Vibrational levels v = 0 to 8 of ¹⁶O¹⁹F⁺

The ³Σ⁻ state of ¹⁶O¹⁹F⁺, not rotating and with electron spin ignored, is modelled in cm⁻¹ on the whole line by

H = −11.18 d²/dx² + V, V = 44220y² + 1700y³ + 1900y⁴ − 3200y⁵ + 900y⁶, y = 1 − e⁻ˣ < 1.

Here x = 2.4(r − 1.228) for a bond length r in Å, and the reduced mass 8.6839 u gives the kinetic coefficient K = 11.18. V was fitted to B3LYP/def2-TZVPP energies from 1.05 to 1.55 Å (rms error 9 cm⁻¹ about its unrounded minimum) and made to keep a single well outside that range; the rounded numbers define H.

Enclose the eigenvalues E₀ < … < E₈. Could a single Morse curve have these 9 levels? All claims are about this model, not about experiment.

Bounds, including derived ones and any figure marked "at least", are rounded outwards (lower ones down, upper ones up). Unless stated otherwise, widths and differences come from the printed numbers.

A lower bound on E₈ from a trial function needs one on E₉ first. The Morse curve M = 45000(y + 0.0022)² − 81 lies under V, since V − M ≈ 80.78 − 198y − 780y² + 1700y³ + 1900y⁴ − 3200y⁵ + 900y⁶ is never negative for y ≤ 1 (Sturm's theorem). Its levels, 1421.712(v + ½) − 11.18(v + ½)² − 81, are lower bounds by the min–max principle: E₀ ≥ 627.0, E₁ ≥ 2026.4, E₂ ≥ 3403.4, E₃ ≥ 4758.0, E₄ ≥ 6090.3, E₅ ≥ 7400.2, E₆ ≥ 8687.7, E₇ ≥ 9952.9, E₈ ≥ 11195.7 and E₉ ≥ 12416.2.

As trial functions take φ_v = exp(−(62.91 − v)x − 63.3e⁻ˣ) L_v^(125.82 − 2v)(126.6e⁻ˣ), with L a Laguerre polynomial. They are the eigenfunctions of a Morse curve close to 44797(y + 0.00174)², and their mean energies ε and variances σ² are rational. Kato's inequalities, ε − σ²/(β − ε) ≤ E_v ≤ ε + σ²/(ε − α) for E_(v−1) ≤ α < ε < β ≤ E_(v+1), pass each level's best bound so far to its neighbour. Going down, the first step is 11225.990 − 680.6/(12416.2 − 11225.990) for E₈. Going up from E₀ ≤ 700.90, the first step is 2087.330 + 331.6/1386.43 for E₁.

v | ε | σ² | lower | upper
0 | 700.893 | 147.9 | 700.78 | 700.90
1 | 2087.330 | 331.6 | 2087.08 | 2087.57
2 | 3453.858 | 378.3 | 3453.57 | 3454.14
3 | 4800.308 | 359.5 | 4800.03 | 4800.58
4 | 6126.520 | 326.1 | 6126.27 | 6126.77
5 | 7432.341 | 314.9 | 7432.09 | 7432.59
6 | 8717.620 | 354.4 | 8717.33 | 8717.90
7 | 9982.215 | 468.7 | 9981.83 | 9982.59
8 | 11225.990 | 680.6 | 11225.41 | 11226.54

Lehmann's method uses all functions at once: if (H − λ)(H − 12416.2) is negative on a j-dimensional space, at least j levels lie between λ and 12416.2, and as at most 9 lie below that, E_(9−j) > λ. Take exp(−(54.91 + k)x − 63.3e⁻ˣ) for k = 0, …, N − 1, which span φ₀ to φ₈ at N = 9. With Ritz values from above, the widths for some of the levels, in parts per million of the fundamental (1386 cm⁻¹), are as follows. The first row is the table above, and the others are taken before rounding. Only the first row's time includes optimizing the exponents.

functions | E₀ | E₁ | E₄ | E₆ | E₇ | E₈ | time
one each | 87 | 350 | 360 | 410 | 550 | 820 | 0.97 s
N = 9 | <0.001 | 0.0065 | 1.3 | 42 | 76 | 280 | 8 ms
N = 13 | <0.001 | <0.001 | <0.001 | 0.0058 | 0.040 | 0.16 | 10 ms
N = 17 | <0.001 | <0.001 | <0.001 | <0.001 | <0.001 | <0.001 | 20 ms

For v = 3 and 4, ε is provably below E_v (by up to 0.0086), so the mean alone would have been a false upper bound. The best of these enclosures for ¹⁶O¹⁹F⁺, rounded outwards, are:

v | E_v | E_v − 2E_(v−1) + E_(v−2)
0 | [700.7974, 700.7975] | –
1 | [2087.2943, 2087.2944] | –
2 | [3453.8536, 3453.8537] | [−19.9378, −19.9374]
3 | [4800.3166, 4800.3167] | [−20.0965, −20.0961]
4 | [6126.5280, 6126.5281] | [−20.2518, −20.2514]
5 | [7432.3361, 7432.3362] | [−20.4035, −20.4031]
6 | [8717.5940, 8717.5941] | [−20.5504, −20.5500]
7 | [9982.1589, 9982.1590] | [−20.6932, −20.6928]
8 | [11225.8932, 11225.8933] | [−20.8308, −20.8304]

A Morse spectrum has equal second differences, so these levels are not one. Extrapolating it from the lowest three gives 28E₂ − 48E₁ + 21E₀ for v = 8. That lies in [11234.5150, 11234.5247], and is too high by at least 8.6 cm⁻¹.

Gaps and ratios use the printed bounds unless stated. Intermediate decimals and uncertified values are each rounded from full precision.